Bazley against Temple for masses 2, 1 and 50 and charges −3/4, −1 and 10

In the 3D continuum (ħ = 1), three particles with masses 2, 1 and 50 and charges −3/4, −1 and 10 have
H = p₁²/4 + p₂²/2 + p₃²/100 + 3/(4r₁₂) − 15/(2r₁₃) − 10/r₂₃.
E is the bottom of the spectrum at zero total momentum.

Final and intermediate bounds are rounded outwards (lower ones down, upper ones up), with the masses around a fixed centre rounded up. Gaps come from the printed bounds.

1. Bazley's projection. Since p₃² = (p₁ + p₂)² = p₁²/3 − p₂²/2 + (3/2)((2/3)p₁ + p₂)², the kinetic energy is at least that of masses 1.98 and 1.02 around a fixed centre. Without 3/(4r₁₂) the ground state is exp(−14.85r₁₃ − 10.2r₂₃), at −891/16 − 51 = −1707/16, and the next level is 153/4 higher. That alone gives E ≥ −106.688. The bare ground state has ⟨r₁₂⟩ = 3/29.7 + 3/20.4 − (3·14.85² + 7·14.85·10.2 + 3·10.2²)/(2·25.05³) ≤ 0.1834, so by Cauchy–Schwarz 3/(4r₁₂) is at least (3/4)/0.1834 times its projector. That lifts this one state and leaves the next level where it is.
E ≥ −1707/16 + min((3/4)/0.1834, 153/4) ≥ −102.599. It also shows that H's second level is at least −68.438.

2. Unscreened exponents. For ψ = exp(−14.4r₁₃ − 9.8r₂₃),
Hψ/ψ = −102.894 − 0.012/r₁₃ − 0.004/r₂₃ + 3/(4r₁₂) − 2.8224·cos θ, with θ the angle at 3.
1/r₁₃ has mean and standard deviation 14.4, and 1/r₂₃ has 9.8; cos θ has mean 0 and variance 1/3. These are independent. Particle 2's cloud has the potential 1/r − (9.8 + 1/r)e^(−19.6r), and ⟨1/r₁₂²⟩ = ∫k dk/((1 + k²/829.44)(1 + k²/384.16))².
⟨1/r₁₂⟩ = 14.4·9.8·(14.4² + 3·14.4·9.8 + 9.8²)/24.2³ ≈ 7.23658
⟨1/r₁₂²⟩ = 2·141.12²·303.4/111.32² − 8·141.12⁴·ln(14.4/9.8)/111.32³ ≈ 90.0220, so Var(1/r₁₂) ≈ 37.654
⟨1/(r₁₂r₁₃)⟩ = 14.4²·9.8·34/24.2² ≈ 117.978, so their covariance is about 13.771
⟨1/(r₁₂r₂₃)⟩ = 9.8²·14.4·38.6/24.2² ≈ 91.1531, so their covariance is about 20.235
⟨cos θ/r₁₂⟩ = 141.12²/24.2³ ≈ 1.4052
H's mean is −102.894 − 0.012·14.4 − 0.004·9.8 + (3/4)·7.23658, between −97.679 and −97.678, so E ≤ −97.678. Its variance, about (0.012·14.4)² + (0.004·9.8)² + 2.8224²/3 + (9/16)·37.654 − 0.018·13.771 − 0.006·20.235 − 4.2336·1.4052, is at most 17.55.
Temple's inequality, mean − variance/(second level − mean), gives E ≥ −97.679 − 17.55/(97.678 − 68.438) ≥ −98.280.

3. Screened exponents. For ψ = exp(−14.2r₁₃ − 9.5r₂₃),
Hψ/ψ = −98.4539 − 0.116/r₁₃ − 0.31/r₂₃ + 3/(4r₁₂) − 2.698·cos θ.
1/r₁₃ has mean and standard deviation 14.2, and 1/r₂₃ has 9.5.
⟨1/r₁₂⟩ = 14.2·9.5·(14.2² + 3·14.2·9.5 + 9.5²)/23.7³ ≈ 7.05902
⟨1/r₁₂²⟩ = 2·134.9²·291.89/111.39² − 8·134.9⁴·ln(14.2/9.5)/111.39³ ≈ 85.7130, so Var(1/r₁₂) ≈ 35.883
⟨1/(r₁₂r₁₃)⟩ = 14.2²·9.5·33.2/23.7² ≈ 113.225, so their covariance is about 12.987
⟨1/(r₁₂r₂₃)⟩ = 9.5²·14.2·37.9/23.7² ≈ 86.4725, so their covariance is about 19.412
⟨cos θ/r₁₂⟩ = 134.9²/23.7³ ≈ 1.3670
H's mean is −98.4539 − 0.116·14.2 − 0.31·9.5 + (3/4)·7.05902, between −97.752 and −97.751, so E ≤ −97.751. Its variance, about (0.116·14.2)² + (0.31·9.5)² + 2.698²/3 + (9/16)·35.883 − 0.174·12.987 − 0.465·19.412 − 4.047·1.3670, is at most 17.18.
Temple's inequality gives E ≥ −97.752 − 17.18/(97.751 − 68.438) ≥ −98.339.

4. Retuned exponents, aimed at Temple's bound. For ψ = exp(−14.3r₁₃ − 9.7r₂₃),
Hψ/ψ = −101.1533 − 0.064/r₁₃ − 0.106/r₂₃ + 3/(4r₁₂) − 2.7742·cos θ.
1/r₁₃ has mean and standard deviation 14.3, and 1/r₂₃ has 9.7.
⟨1/r₁₂⟩ = 14.3·9.7·(14.3² + 3·14.3·9.7 + 9.7²)/24³ ≈ 7.17140
⟨1/r₁₂²⟩ = 2·138.71²·298.58/110.4² − 8·138.71⁴·ln(14.3/9.7)/110.4³ ≈ 88.4183, so Var(1/r₁₂) ≈ 36.989
⟨1/(r₁₂r₁₃)⟩ = 14.3²·9.7·33.7/24² ≈ 116.052, so their covariance is about 13.501
⟨1/(r₁₂r₂₃)⟩ = 9.7²·14.3·38.3/24² ≈ 89.4655, so their covariance is about 19.903
⟨cos θ/r₁₂⟩ = 138.71²/24³ ≈ 1.3918
H's mean is −101.1533 − 0.064·14.3 − 0.106·9.7 + (3/4)·7.17140, between −97.719 and −97.718, so E ≤ −97.718. Its variance, about (0.064·14.3)² + (0.106·9.7)² + 2.7742²/3 + (9/16)·36.989 − 0.096·13.501 − 0.159·19.903 − 4.1613·1.3918, is at most 15.02.
Temple's inequality gives E ≥ −97.719 − 15.02/(97.718 − 68.438) ≥ −98.232.

Result: −98.232 ≤ E ≤ −97.751. Relative to the trial state's total binding, 97.751, the gaps are 9.1% (no repulsion), 5.0% (Bazley), 0.54% (Temple, unscreened exponents), 0.60% (Temple, screened exponents) and 0.49% (Temple, retuned exponents). A large basis gives −97.779 (uncertified), 0.453 above the lower bound and 0.028 below the upper. By Eckart's inequality, the ground state's weight in exp(−14.2r₁₃ − 9.5r₂₃) is at least (97.751 − 68.438)/(98.232 − 68.438) ≥ 0.983.

Second case. Three particles with masses 2, 1 and 50 and charges −1, −1 and 20 have
H = p₁²/4 + p₂²/2 + p₃²/100 + 1/r₁₂ − 20/r₁₃ − 20/r₂₃.

1. Bazley's projection. Since p₃² = (p₁ + p₂)² = p₁²/2 − p₂² + 2((1/2)p₁ + p₂)², the kinetic energy is at least that of masses 1.97 and 1.03 around a fixed centre. Without 1/r₁₂ the ground state is exp(−39.4r₁₃ − 20.6r₂₃), at −394 − 206 = −600, and the next level is 309/2 higher. That alone gives E ≥ −600. The bare ground state has ⟨r₁₂⟩ = 3/78.8 + 3/41.2 − (3·39.4² + 7·39.4·20.6 + 3·20.6²)/(2·60³) ≤ 0.08401, so by Cauchy–Schwarz 1/r₁₂ is at least 1/0.08401 times its projector.
E ≥ −600 + min(1/0.08401, 309/2) ≥ −588.10. It also shows that H's second level is at least −445.5.

2. Unscreened exponents. For ψ = exp(−38.5r₁₃ − 19.6r₂₃),
Hψ/ψ = −581.3066 + 0.02/r₁₃ − 0.008/r₂₃ + 1/r₁₂ − 15.092·cos θ, with θ the angle at 3.
1/r₁₃ has mean and standard deviation 38.5, and 1/r₂₃ has 19.6; cos θ has mean 0 and variance 1/3. These are independent. Particle 2's cloud has the potential 1/r − (19.6 + 1/r)e^(−39.2r), and ⟨1/r₁₂²⟩ = ∫k dk/((1 + k²/5929)(1 + k²/1536.64))².
⟨1/r₁₂⟩ = 38.5·19.6·(38.5² + 3·38.5·19.6 + 19.6²)/58.1³ ≈ 15.89134
⟨1/r₁₂²⟩ = 2·754.6²·1866.41/1098.09² − 8·754.6⁴·ln(38.5/19.6)/1098.09³ ≈ 440.1621, so Var(1/r₁₂) ≈ 187.63
⟨1/(r₁₂r₁₃)⟩ = 38.5²·19.6·77.7/58.1² ≈ 668.7230, so their covariance is about 56.906
⟨1/(r₁₂r₂₃)⟩ = 19.6²·38.5·96.6/58.1² ≈ 423.2507, so their covariance is about 111.78
⟨cos θ/r₁₂⟩ = 754.6²/58.1³ ≈ 2.9034
H's mean is −581.3066 + 0.02·38.5 − 0.008·19.6 + 15.89134, between −564.81 and −564.80, so E ≤ −564.80. Its variance, about (0.02·38.5)² + (0.008·19.6)² + 15.092²/3 + 187.63 + 0.04·56.906 − 0.016·111.78 − 30.184·2.9034, is at most 177.1.
Temple's inequality, mean − variance/(second level − mean), gives E ≥ −564.81 − 177.1/(564.80 − 445.5) ≥ −566.30.

3. Screened exponents. For ψ = exp(−38.2r₁₃ − 19r₂₃),
Hψ/ψ = −563.5124 − 0.136/r₁₃ − 0.62/r₂₃ + 1/r₁₂ − 14.516·cos θ.
1/r₁₃ has mean and standard deviation 38.2, and 1/r₂₃ has 19.
⟨1/r₁₂⟩ = 38.2·19·(38.2² + 3·38.2·19 + 19²)/57.2³ ≈ 15.5036
⟨1/r₁₂²⟩ = 2·725.8²·1820.24/1098.24² − 8·725.8⁴·ln(38.2/19)/1098.24³ ≈ 419.512, so Var(1/r₁₂) ≈ 179.15
⟨1/(r₁₂r₁₃)⟩ = 38.2²·19·76.2/57.2² ≈ 645.719, so their covariance is about 53.481
⟨1/(r₁₂r₂₃)⟩ = 19²·38.2·95.4/57.2² ≈ 402.093, so their covariance is about 107.52
⟨cos θ/r₁₂⟩ = 725.8²/57.2³ ≈ 2.8148
H's mean is −563.5124 − 0.136·38.2 − 0.62·19 + 15.5036, between −564.99 and −564.98, so E ≤ −564.98. Its variance, about (0.136·38.2)² + (0.62·19)² + 14.516²/3 + 179.15 − 0.272·53.481 − 1.24·107.52 − 29.032·2.8148, is at most 185.6.
Temple's inequality gives E ≥ −564.99 − 185.6/(564.98 − 445.5) ≥ −566.55.

4. Retuned exponents, aimed at Temple's bound. For ψ = exp(−38.4r₁₃ − 19.4r₂₃),
Hψ/ψ = −575.3292 − 0.032/r₁₃ − 0.212/r₂₃ + 1/r₁₂ − 14.8992·cos θ.
1/r₁₃ has mean and standard deviation 38.4, and 1/r₂₃ has 19.4.
⟨1/r₁₂⟩ = 38.4·19.4·(38.4² + 3·38.4·19.4 + 19.4²)/57.8³ ≈ 15.76255
⟨1/r₁₂²⟩ = 2·744.96²·1850.92/1098.2² − 8·744.96⁴·ln(38.4/19.4)/1098.2³ ≈ 433.2481, so Var(1/r₁₂) ≈ 184.79
⟨1/(r₁₂r₁₃)⟩ = 38.4²·19.4·77.2/57.8² ≈ 661.0371, so their covariance is about 55.755
⟨1/(r₁₂r₂₃)⟩ = 19.4²·38.4·96.2/57.8² ≈ 416.1540, so their covariance is about 110.36
⟨cos θ/r₁₂⟩ = 744.96²/57.8³ ≈ 2.8740
H's mean is −575.3292 − 0.032·38.4 − 0.212·19.4 + 15.76255, between −564.91 and −564.90, so E ≤ −564.90. Its variance, about (0.032·38.4)² + (0.212·19.4)² + 14.8992²/3 + 184.79 − 0.064·55.755 − 0.424·110.36 − 29.7984·2.8740, is at most 141.3.
Temple's inequality gives E ≥ −564.91 − 141.3/(564.90 − 445.5) ≥ −566.10.

Result: −566.10 ≤ E ≤ −564.98. Relative to the trial state's total binding, 564.98, the gaps are 6.2% (no repulsion), 4.1% (Bazley), 0.23% (Temple, unscreened exponents), 0.28% (Temple, screened exponents) and 0.20% (Temple, retuned exponents). A large basis gives −565.04 (uncertified). By Eckart's inequality, the ground state's weight in exp(−38.2r₁₃ − 19r₂₃) is at least (564.98 − 445.5)/(566.10 − 445.5) ≥ 0.9907.